Casimir bounds for Fe₄ as a square with coupled diagonals

All 4 sites are Fe³⁺ (s = 5/2). H = Σ J Sᵢ·Sⱼ over 6 bonds (model values, cm⁻¹):
J = 60 on 1–3, 2–4
J = 10 on 1–2, 1–4, 2–3, 3–4
Bound E₀, the lowest of its 1296 energies, by splitting H into solvable pieces.

Bounds are rounded outwards (lower ones down, upper ones up). Gaps come from the printed bounds.

If H is a sum of pieces, E₀ is at least the sum of their lowest eigenvalues. S(A) sums the spins on the sites A, so S(A)² = Σ s(s+1) + 2Σ Sᵢ·Sⱼ. Two such spins of sizes a and b, coupled to c (written a ⊗ b → c), have S(A)·S(B) = [c(c+1) − a(a+1) − b(b+1)]/2. Images are under the 8 symmetries generated by (2 4) and (1 2)(3 4).

Minimizing each bond, E₀ ≥ −4×10×(5/2)×(5/2 + 1) − 2×60×(5/2)×(5/2 + 1) = −1400. That would need S₁·S(2,3,4) = −3×8.75 = −26.25, below its minimum −21.25.

A star is a site with some of its neighbours. A linear program shares the couplings among stars:
  5 S₁·S(2,3) ≥ −5×(5/2)×(5 + 1) = −75 [8 images]
  40 S₁·S₃ ≥ −40×(5/2)×(5/2 + 1) = −350; likewise S₂·S₄
Pairs in several pieces get their full J: 2×5 = 10 on 1–2; 40 + 4×5 = 60 on 1–3 (and pairs equivalent by symmetry). So E₀ ≥ −8×75 − 2×350 = −1300. No weights do better: ⟨Sᵢ·Sⱼ⟩ = −6.25 on 1–2, 1–4, 2–3, 3–4; −8.75 on 1–3, 2–4 obeys all such inequalities at this energy. But it makes S(1,2,3,4)² = 35 + 2×(−4×6.25 − 2×8.75) = −50, below its minimum 0.

Adding triangles and tetrahedra:
  5 S(1,2,3,4)² ≥ 0
  50 S₁·S₃ ≥ −50×(5/2)×(5/2 + 1) = −437.5; likewise S₂·S₄
Pairs in several pieces get their full J: 50 + 10 = 60 on 1–3 (and pairs equivalent by symmetry). Subtract the squares' s(s+1) terms, 20×8.75 = 175. So E₀ ≥ −2×437.5 − 175 = −1050.

Any state's mean energy bounds E₀ from above. A collinear state with 2, 3 down frustrates 1–4, 2–3 and gives −2×375 − 2×62.5 + 2×62.5 = −750. In a coupled state Sᵢ acts as gᵢS(A) (projection theorem), with g = 1 at first. Joining A to B adds the energy K times the product S(A)·S(B), where K = Σ J gᵢgⱼ over the bonds between them:
  S₁ with S₃, 5/2 ⊗ 5/2 → 0: product (0 − 8.75 − 8.75)/2 = −8.75, K = 60, energy −525.
  S₂ with S₄, 5/2 ⊗ 5/2 → 0: product (0 − 8.75 − 8.75)/2 = −8.75, K = 60, energy −525.
So E₀ ≤ −2×525 = −1050, with S = 0.

method | certified E₀ | relative gap to −1050.0
6 bonds | ≥ −1400.0 | 33%
+ 16 stars | ≥ −1300.0 | 24%
+ 5 triangles and tetrahedra | ≥ −1050.0 | 0
SDP, ⟨O†O⟩ ≥ 0 for O linear in the spins (2 moments, <0.1 s) | ≥ −1050.001 | <0.001%
SDP, O quadratic (8 moments, <0.1 s) | ≥ −1050.001 | <0.001%
collinear | ≤ −750.0 | 29%
coupled | ≤ −1050.0 | 0

The bounds meet: E₀ = −1050 cm⁻¹ exactly, and the coupled state minimizes every piece of the last split at once.